Searching for the best lower bound from a fixed number of operators: two C–Cl σ bonds and one lone pair of chloroform with its Cl1–C, C–Cl3 and C–Cl4 bonds stretched to 2.00 Å

Chloroform (CHCl₃, SMILES ClC(Cl)Cl, with its heavy atoms numbered from the left), with its Cl1–C, C–Cl3 and C–Cl4 bonds stretched from 1.77 to 2.00 Å. We keep 6 electrons in 5 localized RHF/cc-pVDZ orbitals, and freeze the other 52. Filled in the mean field: 1 = σ(Cl1–C), 2 = σ(C–Cl4), 3 = p(Cl4). Empty: 4 = σ*(Cl1–C), 5 = σ*(C–Cl4).

Let a_p and b_p remove an up and a down electron from orbital p, and E_pq = a_p†a_q + b_p†b_q. Then H = Σ h_pq E_pq + ½ Σ (pq|rs) (E_pq E_rs − δ_qr E_ps) is defined by these rounded integrals, with h_pq = h_qp and (pq|rs) = (qp|rs) = (rs|pq). Any others are set to zero. That can drop small repulsion integrals, apart from their mean field, which we add to h. With that and the rounding, this H is only a model of the active space. Energies are in millihartree.
h11 = −2265, h22 = −2650, h33 = −2207, h44 = −1804, h55 = −2109, h12 = −96, h13 = −32, h14 = 243, h15 = −71, h23 = −11, h24 = 7, h25 = 1, h34 = 1, h45 = 33
(11|11) = 557, (11|22) = 309, (11|33) = 202, (11|44) = 496, (11|55) = 334, (22|22) = 557, (22|33) = 406, (22|44) = 334, (22|55) = 496, (33|33) = 526, (33|44) = 209, (33|55) = 370, (44|44) = 497, (44|55) = 369, (55|55) = 497
(12|12) = 10, (14|14) = 139, (15|15) = 15, (23|23) = 23, (24|24) = 15, (25|25) = 139, (35|35) = 16, (45|45) = 22
(11|12) = 15, (11|14) = −13, (11|15) = −7, (11|23) = 5, (11|24) = −27, (11|25) = 87, (11|34) = −13, (22|12) = 15, (22|13) = 7, (22|14) = −87, (22|15) = 27, (22|24) = 7, (22|25) = 13, (33|14) = −33, (33|15) = 20, (33|24) = 12, (33|25) = −98, (33|34) = 17, (33|45) = −9, (44|12) = 15, (44|14) = −51, (44|15) = −5, (44|24) = −18, (44|25) = 104, (44|34) = −12, (44|45) = 6, (55|12) = 15, (55|13) = 5, (55|14) = −104, (55|15) = 18, (55|24) = 5, (55|25) = 51, (55|45) = 6
(12|14) = −16, (12|15) = 9, (12|24) = −9, (12|25) = 16, (12|45) = −10, (13|14) = −6, (14|15) = −9, (14|25) = −47, (14|45) = −10, (15|24) = −8, (15|45) = −15, (23|35) = −17, (24|25) = −9, (24|45) = 15, (25|34) = −10, (25|45) = 10

E₀ is the lowest energy of this finite-basis H for 6 electrons with total spin 0. ⟨H⟩ is linear in the moments γ_pq = ⟨E_pq⟩ and Γ(pq|rs) = ⟨E_pq E_rs⟩ − δ_qr γ_ps, the spin-free one- and two-electron reduced density matrices (RDMs). As H is real, we can take the state to be real, with γ_pq = γ_qp and Γ(pq|rs) = Γ(rs|pq) = Γ(qp|sr). Minimizing ⟨H⟩ over all values of the moments that meet a chosen set of necessary conditions is a semidefinite program, and gives a lower bound (the variational 2-RDM method, or bootstrap).

Our operators are the excitations E_pq, the triplet excitations M_pq = √6 b_p†a_q, the singlet pairs S_pq = b_q a_p + b_p a_q, the triplet pairs T_pq = √6 a_q a_p, the hole pairs S† and T†, and c_p = √2 a_p and c†. The square roots only clear fractions. Averaging a state over all directions of its spin leaves γ and Γ unchanged, so we always do so, for trial states too. Then γ and Γ determine the averages of our operators' products. Normal ordering gives
⟨M_pq†M_rs⟩ = 3δ_pr γ_qs − Γ(qp|rs) − 2Γ(qs|rp)
⟨S_pq†S_rs⟩ = Γ(pr|qs) + Γ(ps|qr)
⟨T_pq†T_rs⟩ = Γ(pr|qs) − Γ(ps|qr)
For holes, add 2δ_pq w_rs + 2δ_rs w_pq − δ_ps w_rq − δ_rq w_ps to each Γ(pq|rs), where w = δ − γ.

The N-representability conditions that we impose are:
- Sum rules, two for the number of electrons and one for the total spin: Σ γ_pp = 6, Σ_r Γ(pq|rr) = 5γ_pq and Σ_r Γ(pr|rq) = −γ_pq.
- Box bounds: 0 ≤ γ_pp ≤ 2, 0 ≤ Γ(pp|qq) ≤ 4, and any other γ is within ±1 and Γ within ±2.
- ⟨A†A⟩ ≥ 0 for each single operator A above.
- The square O†O has ⟨O†O⟩ ≥ 0 for every real combination O of the operators in a chosen basis, so that their moment matrix ⟨A†B⟩ is positive semidefinite. It has a block for each type of operator, and the constant 1 counts as type E. Complete blocks give the P (S, T), Q (S†, T†) and G (E, M) conditions.

This H is small enough to diagonalize, so we do that first. To make a trial state, we take the main kets of the exact lowest state, and optimize and round their amplitudes. This trial state, which we don't normalize, gives an upper bound. In its kets, pq creates the singlet pair a_p†b_q† + a_q†b_p†, and pp creates a_p†b_p†.
ψ = 500|11 22 33⟩ − 68|11 33 55⟩ − 68|22 33 44⟩ + 10|14 25 33⟩ + 10|33 44 55⟩ − 8|11 22 55⟩ − 7|12 33 45⟩ + 5|11 25 33⟩ − 5|11 33 44⟩ − 5|22 33 55⟩ + 4|11 25 34⟩ + 4|11 33 45⟩ − 4|14 22 33⟩ + 4|22 33 45⟩ + 3|11 24 33⟩ − 3|12 33 44⟩ − 3|12 33 55⟩ − 3|15 22 33⟩
Its energy is U ≈ −9045.704, and its correlation energy, counted from its first ket, is 44. The orbitals hold 1.96, 1.96, 2.00, 0.04 and 0.04 electrons. By the gap we mean U minus the lower bound, and by a gain or loss a rise or fall of the lower bound. We also solve with complete blocks beforehand, and use that bound and E₀ to judge our progress and decide when to stop.

We start with these operators in the basis:
Complete blocks: E
The bound is then −9084.2.

We may add 11 operators, and want the smallest gap. We first choose them greedily. At each step we look for single operators or small groups that would rule out the current minimizer, and shortlist them, mainly by cheap estimates that use ψ. We try each candidate by solving again, and keep the one that raises the bound most per operator. Those that we show or work through are picked afterwards: the winner, and a sample that favours large gains and violations. Choices are made before rounding, and ties or very near ties are broken arbitrarily. Gains, losses and computed bounds follow from the rounded gaps, so a very small gain or loss shows as zero. Moments, matrix entries, weights and other diagnostics are each rounded from unrounded values, so they can disagree in the last digits, or show as zero when small. Numbers are computed in floating point unless they are called proved. Proved bounds are rounded outwards, and the windows between them come from the printed numbers, as do percentages. By the minimizer we mean the optimal moments, taken near their analytic centre if they aren't unique.

In tables, O combines the new operators, and perhaps some already in the basis, so that its square has a negative average at the minimizer.

Steps 1 and 2, showing only what we keep:
step | gap | add | O | ⟨O†O⟩ | in ψ | gain
1 | 38.5 | M14, M25, M41, M52 | M14 − M25 − 0.3 M41 + 0.3 M52 | −1.4 | 0.27 | 27.9
2 | 10.62 | M11 | M14 − 0.7 M11 − 0.15 M41 | −0.033 | 0.0090 | 0.84

The dual solution is a certificate: it writes ⟨H⟩ as the bound plus nonnegative terms, such as weighted squares. A term's slack is its value in ψ, so the slacks add up to the gap and show where the bound, or ψ, falls short. In a tight certificate, an operator's square can therefore have a large weight only if the operator nearly annihilates ψ. A certificate's split into squares isn't unique, so squares that we quote in different places can come from different splits. If a square averages to −v at the minimizer, forcing it up to zero should raise the bound by about kv²/2, where k is its stiffness. A new operator often gains more than that, since it allows other squares too. One extra solve gives the stiffness of every square: 1/k = gᵀ(∇²Φ)⁻¹g, where g is the gradient of that average with respect to the independent moments, and Φ = −μ Σ log det is the interior-point solver's barrier, summed over the blocks and scalar inequalities, at the central path's point with μ = gap/200.

Step 3. The gap is 9.78. We try 26 candidates, and show 8.
Slack in each block or other part of the certificate, leaving out any that rounds to zero: single operators 0.4, E 9.0, M 0.4.
Terms with most slack, taking at most one from each block: the square of E15 − 0.93 E11 − 0.92 E44 + 2.28 + … with weight 26 has 2.3.
(a) The minimizer has Γ(25|55) = −0.016 (−0.003 in ψ; coefficient 102 in ⟨H⟩, counting every term with this moment) and Γ(22|55) = 0.024 (0.006 in ψ). For A = M25, B = M55 and C = M52,
⟨A†A⟩ = 3γ55 − 2Γ(22|55) − Γ(25|52) = 0.133
⟨A†B⟩ = −3Γ(25|55) = 0.047, ⟨B†B⟩ = 3γ55 − 3Γ(55|55) = 0.035
⟨A†C⟩ = −3Γ(25|25) = 0.88, ⟨B†C⟩ = 3γ25 − 3Γ(25|55) = 0.06, ⟨C†C⟩ = 3γ22 − 2Γ(22|55) − Γ(25|52) = 5.81
So O = A − 0.7B − 0.14C has ⟨O†O⟩ = −0.036, against 0.0075 in ψ.
Adding M55 would give the enlarged matrix the lowest eigenvalue −0.026, whose eigenvector's square has stiffness 580, which suggests a gain of 0.20. It gains 0.42.
(b) The minimizer has Γ(15|15) = −0.25 (−0.02 in ψ; coefficient 15 in ⟨H⟩) and Γ(24|24) = −0.24 (−0.02 in ψ; coefficient 15 in ⟨H⟩). For A = S11†, B = S22†, C = S44† and D = S55†,
⟨A†A⟩ = 4 − 4γ11 + 2Γ(11|11) = 0.08
⟨A†B⟩ = 2Γ(12|12) = −0.02, ⟨B†B⟩ = 4 − 4γ22 + 2Γ(22|22) = 0.08
⟨A†C⟩ = 2Γ(14|14) = −0.60, ⟨B†C⟩ = 2Γ(24|24) = −0.49, ⟨C†C⟩ = 4 − 4γ44 + 2Γ(44|44) = 3.89
⟨A†D⟩ = 2Γ(15|15) = −0.49, ⟨B†D⟩ = 2Γ(25|25) = −0.58, ⟨C†D⟩ = 2Γ(45|45) = −0.01, ⟨D†D⟩ = 4 − 4γ55 + 2Γ(55|55) = 3.86
So O = A + B + 0.3C + 0.3D has ⟨O†O⟩ = −0.48, against 0.19 in ψ.
Adding S11†, S22†, S44† and S55† would give eigenvalue −0.23 and stiffness 68, so we expect 1.8. They gain 3.09.
Gains from other candidates: M15 → 0.15; M22 → 0.31; M24 → 0.24; M35 and M53 → 0.50; S11, S22, S44 and S55 → 1.92; S33† and S55† → 1.16.
We keep S11†, S22†, S44† and S55†. To see why S11† and S44† go together, note that S11†|22 33 44⟩ = S44†|11 22 33⟩. These kets have amplitudes −68 and 500 in ψ, so they cancel in S11† + 0.14 S44†. Its square averages to 0.0010 in ψ, against 0.073 for S11† alone. The new certificate has S44† in the square of S11† + 0.25 S22† + 0.16 S44† + 0.08 S55†, with weight 56, and its cross terms with S44† supply 36 of the coefficient 139 of Γ(14|14) in ⟨H⟩.

Step 4. The gap is 6.69. We try 37 candidates, and show 10.
Terms with most slack: the square of E35 − 0.32 E32 + 0.23 E11 − 0.62 + … with weight 72 has 1.4; the square of S11† + 0.67 S22† + 0.18 S44† + 0.14 S55† with weight 39 has 0.5.
(a) The minimizer has Γ(12|22) = −0.026 (0.001 in ψ; coefficient 30 in ⟨H⟩) and γ12 = 0.011 (0.002 in ψ; coefficient −192 in ⟨H⟩). For A = S12†, B = S22† and C = S55†,
⟨A†A⟩ = 2 − γ11 − γ22 + Γ(11|22) + Γ(12|21) = 0
⟨A†B⟩ = −2γ12 + 2Γ(12|22) = −0.074, ⟨B†B⟩ = 4 − 4γ22 + 2Γ(22|22) = 0.09
⟨A†C⟩ = 2Γ(15|25) = 0.03, ⟨B†C⟩ = 2Γ(25|25) = −0.57, ⟨C†C⟩ = 4 − 4γ55 + 2Γ(55|55) = 3.86
So O = A + 0.9B + 0.1C has ⟨O†O⟩ = −0.12, against 0.009 in ψ.
Adding S12† would give eigenvalue −0.079 and stiffness 150, so we expect 0.47. It gains 0.30.
(b) The minimizer has Γ(35|35) = −0.20 (−0.03 in ψ; coefficient 16 in ⟨H⟩) and Γ(23|23) = −0.015 (0.004 in ψ; coefficient 23 in ⟨H⟩). For A = S33†, B = S22† and C = S55†,
⟨A†A⟩ = 4 − 4γ33 + 2Γ(33|33) = 0
⟨A†B⟩ = 2Γ(23|23) = −0.03, ⟨B†B⟩ = 4 − 4γ22 + 2Γ(22|22) = 0.09
⟨A†C⟩ = 2Γ(35|35) = −0.39, ⟨B†C⟩ = 2Γ(25|25) = −0.57, ⟨C†C⟩ = 4 − 4γ55 + 2Γ(55|55) = 3.86
So O = A + 0.8B + 0.2C has ⟨O†O⟩ = −0.17, against 0.023 in ψ.
Adding S33† would give eigenvalue −0.11 and stiffness 130, so we expect 0.79. It gains 1.31.
(c) The minimizer has Γ(12|45) = 0.030 (0.002 in ψ; coefficient −20 in ⟨H⟩) and γ55 = 0.057 (0.041 in ψ). For A = T14† and B = T25†,
⟨A†A⟩ = 6 − 3γ11 − 3γ44 + Γ(11|44) − Γ(14|41) = 0
⟨A†B⟩ = Γ(12|45) − Γ(15|42) = 0.028, ⟨B†B⟩ = 6 − 3γ22 − 3γ55 + Γ(22|55) − Γ(25|52) = 0
So O = A − B has ⟨O†O⟩ = −0.056, against 0.0024 in ψ.
Adding T14† and T25† would give eigenvalue −0.028 and stiffness 1000, so we expect 0.39. They gain 0.41.
Gains from other candidates: M12 and M22 → 0.56; M22 → 0.53; M24 → 0.25; M44 → 0.27; M45 → 0.03; S14 and S25 → 0.19; T14† and T24† → 0.33.
We keep S33†, which puts a singlet pair into p(Cl4). Since S33† puts an electron into the nearly full p(Cl4), it nearly annihilates ψ, and its square averages to only 0.0010 there. The new certificate has S33† in the square of S33† + 0.13 S22† + 0.05 S55† + …, with weight 54, and its cross terms with S33† supply 12 of the coefficient 16 of Γ(35|35) in ⟨H⟩.

Step 5. The gap is 5.38. We try 30 candidates, and show 8.
Slack by part: single operators 0.4, E 4.1, M 0.2, S† 0.7.
(a) The minimizer has γ25 = 0.005 (0.016 in ψ; coefficient 2 in ⟨H⟩). For A = M25, B = M22 and C = M52,
⟨A†A⟩ = 3γ55 − 2Γ(22|55) − Γ(25|52) = 0.125
⟨A†B⟩ = 3γ25 − 3Γ(22|25) = −0.042, ⟨B†B⟩ = 3γ22 − 3Γ(22|22) = 0.007
⟨A†C⟩ = −3Γ(25|25) = 0.85, ⟨B†C⟩ = −3Γ(22|25) = −0.06, ⟨C†C⟩ = 3γ22 − 2Γ(22|55) − Γ(25|52) = 5.83
So O = A + 0.9B − 0.1C has ⟨O†O⟩ = −0.046, against 0.015 in ψ.
Adding M22 would give eigenvalue −0.034 and stiffness 800, so we expect 0.46. It gains 0.60.
(b) The minimizer has Γ(23|53) = 0.015 (0.000 in ψ; coefficient −34 in ⟨H⟩). For A = S33† and B = S25†,
⟨A†A⟩ = 4 − 4γ33 + 2Γ(33|33) = 0.005
⟨A†B⟩ = 2Γ(23|53) = 0.030, ⟨B†B⟩ = 2 − γ22 − γ55 + Γ(22|55) + Γ(25|52) = 0.011
So O = A − 0.9B has ⟨O†O⟩ = −0.040, against 0.0055 in ψ.
Adding S25† would give eigenvalue −0.031 and stiffness 960, so we expect 0.46. It gains 0.69.
(c) The minimizer has Γ(22|45) = −0.04 (0.00 in ψ; coefficient 0 in ⟨H⟩). For A = M25, B = M24 and C = M52,
⟨A†A⟩ = 3γ55 − 2Γ(22|55) − Γ(25|52) = 0.13
⟨A†B⟩ = 3γ45 − 2Γ(22|45) − Γ(24|52) = 0.057, ⟨B†B⟩ = 3γ44 − 2Γ(22|44) − Γ(24|42) = 0.02
⟨A†C⟩ = −3Γ(25|25) = 0.85, ⟨B†C⟩ = −3Γ(24|25) = −0.13, ⟨C†C⟩ = 3γ22 − 2Γ(22|55) − Γ(25|52) = 5.83
So O = A − 0.9B − 0.2C has ⟨O†O⟩ = −0.11, against 0.027 in ψ.
Adding M24 would give eigenvalue −0.070 and stiffness 87, so we expect 0.21. It gains 0.26.
Gains from other candidates: M15 → 0.16; M55 → 0.51; S12† → 0.28; S24† → 0.05; S45† → 0.31.
We keep S25†, which puts a singlet pair into σ(C–Cl4) and σ*(C–Cl4). Since S25† puts an electron into the nearly full σ(C–Cl4), it nearly annihilates ψ, and its square averages to only 0.0069 there. The new certificate has S25† in the square of S22† + 0.52 S33† − 0.41 S25† + 0.16 S55† + …, with weight 46.

With 11 operators added, the bound is −9050.39 and the gap is 4.69.

Later choices can make earlier ones redundant, so we next try swaps. We take out each of the added operators in turn, try up to 20 likely others in its place, and list the best of them. For up to seven rounds we make the best swap, unless it gains very little. After the first round, a table may show only the best swap and a random sample of the others.

Swap 1. The gap is 4.69.
Terms with most slack: the square of E15 + 0.85 E12 − 0.79 E14 − 1.23 + … with weight 27 has 1.2; the square of S11† + 0.76 S22† + 0.39 S33† − 0.31 S25† + … with weight 35 has 0.5.
The off-diagonal moments that lower the minimizer's energy most, relative to ψ, are Γ(14|14) = −0.288 (−0.266 in ψ; coefficient 139 in ⟨H⟩), Γ(25|25) = −0.281 (−0.266 in ψ; coefficient 139 in ⟨H⟩) and γ12 = 0.009 (0.002 in ψ; coefficient −192 in ⟨H⟩).
take out | gap without it | put in | gap then
M11 | 5.34 | S14† | 4.51
M14 | 7.69 | M44 | 6.59
M25 | 7.32 | S45† | 7.01
M41 | 6.54 | M44 | 5.90
M52 | 6.51 | M22 | 6.14
S11† | 6.51 | M15 | 6.31
S22† | 6.80 | M55 | 6.26
S25† | 5.38 | M22 | 4.78
S33† | 6.28 | S45† | 5.96
S44† | 7.11 | S14† | 6.66
S55† | 8.96 | S14† | 8.45
Without M11, the minimizer has Γ(12|45) = 0.031 (0.002 in ψ; coefficient −20 in ⟨H⟩). For A = S14† and B = S25†,
⟨A†A⟩ = 2 − γ11 − γ44 + Γ(11|44) + Γ(14|41) = 0.009
⟨A†B⟩ = Γ(12|45) + Γ(15|42) = 0.030, ⟨B†B⟩ = 2 − γ22 − γ55 + Γ(22|55) + Γ(25|52) = 0.009
So O = A − B has ⟨O†O⟩ = −0.042, against 0.010 in ψ.
We swap M11 for S14†.

Swap 2. The gap is 4.51.
take out | gap without it | put in | gap then
M14 | 7.28 | S45† | 6.91
M25 | 7.36 | S45† | 7.04
M41 | 6.61 | S45† | 6.23
M52 | 6.58 | S45† | 6.21
S11† | 6.99 | M44 | 6.41
S14† | 5.34 | M11 | 4.69
S22† | 7.21 | M55 | 6.37
S25† | 5.60 | M22 | 4.90
S33† | 6.20 | S45† | 5.87
S44† | 6.86 | M44 | 6.64
S55† | 8.58 | M55 | 8.02
These swaps would gain very little, if anything, so we stop.

A greedy search favours the blocks that it has already opened. So for each block that lacks more than 5 operators at the start, we also try filling it first, and using the others only once it stops gaining. In both stages we undo any last steps that gain little per operator. These are the operators picked, with the gap after each:
Block M first: M14, M25, M41 and M52 → 10.62; M11 → 9.78; M55 → 9.36; M35 and M53 → 8.35; M44 → 8.06; M15 → 7.77; M34 → 7.57.
Block S first: S11, S22, S44 and S55 → 17.79; S33 → 15.77; S12 and S45 → 14.30; S25 → 13.22; S15 → 12.64; S24 → 11.91; S14 → 11.35.
Block S† first: S11†, S22†, S44† and S55† → 12.47; S33† → 11.02; S12† and S45† → 8.96; S25† → 8.11; S15† and S24† → 6.71; S14† → 6.12.
Block T first: we find no operator or small group in it that is worth adding.
Block T† first: we find no operator or small group in it that is worth adding.
We also try a beam search, with a tighter shortlist. It extends each basis by only its most promising candidates, and keeps the best four such bases of each size, counting those with equal gaps as one. It picks these, with the gap after each: M14, M25, M41 and M52 → 10.62; S11†, S22†, S44† and S55† → 7.43; S33† → 5.91; S14† and S25† → 4.51.

We can also work downwards, by completing blocks and then repeatedly dropping the new operators that the certificate needs least, until few enough are left:
blocks completed | new operators | gap with them all | left after pruning | gap
all | 85 | 1.417 | M14, M25, M41, M52, S11†, S14†, S22†, S25†, S33†, S44†, S55† | 4.51
We also try completing block M, block S or block S†, but even that doesn't beat the greedy choice, so we don't prune them.

The best choice that we kept is M14, M25, M41, M52, S11†, S14†, S22†, S25†, S33†, S44† and S55†, with a gap of 4.51 against the greedy 4.69. It has 10 operators in common with the greedy choice.

Completing every block, which gives all of P, Q and G, would leave a gap of 1.417. Adding the T1 and T2 conditions as well, ⟨O†O + OO†⟩ ≥ 0 for every cubic O, would leave 0.201.

The sum-of-squares certificate for the conditions that we chose, rounded to rational numbers and verified in exact arithmetic, proves E₀ ≥ −9050.22. These are some of its main squares:
weight | operator | slack
260 | E25 + 0.67 E44 + 0.61 E11 − 2.23 + … | 0.66
246 | E14 + 0.15 E41 + 0.11 E11 − 0.11 E55 + … | 0.49
127 | E11 + 0.99 E44 + 0.32 E21 − 2.08 + … | 0.49
41 | S22† − 0.36 S25† + 0.22 S11† + 0.15 S55† + … | 0.21
39 | M14 − 0.34 M25 − 0.15 M41 + 0.06 M52 | 0.04
30 | M25 − 0.14 M52 + … | 0.03
The sum E11 + E44 counts the electrons in σ(Cl1–C) and σ*(Cl1–C) together, and that number fluctuates much less than its parts: its variance is 0.0015 in ψ, against 0.076 for E44 alone.

With the trial state, we have proved −9050.22 ≤ E₀ ≤ −9045.70, a window of 4.52, or 10% of ψ's correlation energy. Our earlier diagonalization gave E₀ ≈ −9045.89, so the lower bound is off by 4.33 and the upper by 0.19.